Quantum Max Cut on a graph with 7 vertices and 13 edges

On 7 qubits, hᵢⱼ = (1 − SWAPᵢⱼ)/2 projects on a singlet. Bound the top eigenvalue λ of Σ hᵢⱼ over the 13 edges 1–2, 1–7, 2–3, 2–5, 2–6, 3–4, 3–6, 3–7, 4–5, 4–6, 5–6, 5–7, 6–7.

Bounds are rounded outwards (lower ones down, upper ones up). Percentages come from the printed bounds, and the share of λ that the matching achieves is rounded down.

Any state's score bounds λ from below. A maximum cut, {1,3,5,6} | {2,4,7}, misses 3–6, 5–6, and scores 11/2 as a product state. Singlets on the matching 2–6, 3–4, 5–7 leave 1/4 on the other edges, and score 3 + 10/4 = 5.5.

From above, a star of d edges has Σh ≤ (d+1)/2, so the positive parts of 2⟨h⟩ − 1 form a fractional matching. Its dual, yᵢ + yⱼ ≥ 1 with y = 1/2 on every vertex, gives λ ≤ (13 + 3.5)/2 = 8.25.

Squares of Hermitian operators are nonnegative, and expand by h² = h and {hᵢⱼ, hᵢₖ} = (hᵢⱼ + hᵢₖ − hⱼₖ)/2. Images are under the 4 symmetries generated by (3 5) and (2 7).
  (3 − 2(h₁₂ + h₁₇))² = 9 − 6(h₁₂ + h₁₇) − 2h₂₇, weight 32
  (10 − 5h₁₂ − 4(h₂₃ + h₂₅ + h₂₆))² = 100 − 45h₁₂ − 38(h₂₃ + h₂₅ + h₂₆) − 10(h₁₃ + h₁₅ + h₁₆) − 8(h₃₅ + h₃₆ + h₅₆), weight 17, 2 images
  (10 − 4(h₂₃ + h₃₇) − 5h₃₄ − 6h₃₆)² = 100 − 34(h₂₃ + h₃₇) − 40h₃₄ − 45h₃₆ − 10(h₂₄ + h₄₇) − 12(h₂₆ + h₆₇) − 8h₂₇ − 15h₄₆, weight 7, 2 images
  (7 − 4(h₃₄ + h₄₅ + h₄₆))² = 49 − 24(h₃₄ + h₄₅ + h₄₆) − 8(h₃₅ + h₃₆ + h₅₆), weight 25
  (7 − 3(h₂₆ + h₄₆ + h₆₇) − 4(h₃₆ + h₅₆))² = 49 − 12(h₂₆ + h₄₆ + h₆₇) − 14(h₃₆ + h₅₆) − 6(h₂₃ + h₂₅ + h₃₄ + h₃₇ + h₄₅ + h₅₇) − 4.5(h₂₄ + h₂₇ + h₄₇) − 8h₃₅, weight 12
The weighted sum is ≥ 0, with constant 32×9 + 2×17×100 + 2×7×100 + 25×49 + 12×49 = 6901. Dropping non-edges, each coefficient of −h should reach 956:
  1–2, 1–7: 32×6 + 17×45 = 957
  2–3, 2–5, 3–7, 5–7: 17×38 + 7×34 + 12×6 = 956
  2–6, 6–7: 17×38 + 2×7×12 + 12×12 = 958
  3–4, 4–5: 7×40 + 25×24 + 12×6 = 952, short by 4 each
  3–6, 5–6: 2×17×8 + 7×45 + 25×8 + 12×14 = 955, short by 1 each
  4–6: 2×7×15 + 25×24 + 12×12 = 954, short by 2
Since h ≤ 1, λ ≤ (6901 + 12)/956 < 7.2312.

Diagonalization certifies 6.95251 ≤ λ ≤ 6.95252. Measured from the lower end, the stars are 19% off and these squares 4.0%. At level k of a hierarchy, a semidefinite program finds the best sum of squares of degree-k polynomials in Paulis or swaps:
  Pauli level 1 (12 moments): λ ≤ 10.0001, 44% off
  swap level 1 (53 moments): λ ≤ 6.9796, 0.39% off
  Pauli level 2 (53 moments): λ ≤ 6.9574, 0.070% off
  swap level 2 (89 moments, 0.4 s): λ ≤ 6.95252, <0.001% off

Uncertified ⟨h⟩ at swap level 1 (in brackets, the top eigenstate), for one edge of each symmetry class: 0.68 (0.64) on 1–2, 0.59 (0.62) on 2–3, 0.57 (0.62) on 2–6, 0.68 (0.66) on 3–4, 0.11 (0.00) on 3–6, 0.57 (0.66) on 4–6. The relaxation puts 7.597 on the 21 pairs within {1…7}, where a total spin ≥ 1/2 allows (7 − 1)(7 + 3)/8 = 7.5. That constraint alone gives 6.95263, closing over 99% of the gap.

Total spin 7/2 scores 0. For each lower total spin S, the top eigenvalue, and its bound from swap level 1 with ⟨hS²⟩ = S(S+1)⟨h⟩ imposed:
  S = 5/2, irrep [6,1], dimension 7 − 1 = 6: x/2 ≈ 3.301, where x³ − 12x² + 42x − 42 = 0; bound 3.301
  S = 3/2, irrep [5,2], dimension 21 − 7 = 14: x/2 ≈ 5.610, where x⁴ − 32x³ + 372x² − 1852x + 3300 = 0; bound 5.613
  S = 1/2, irrep [4,3], dimension 35 − 21 = 14: x/2 ≈ 6.953, where x³ − 32x² + 330x − 1090 = 0; bound 6.953
Only S = 1/2 has a bound reaching λ.

By the printed squares alone, the matching achieves 5.5/7.2312 ≥ 76.0% of λ.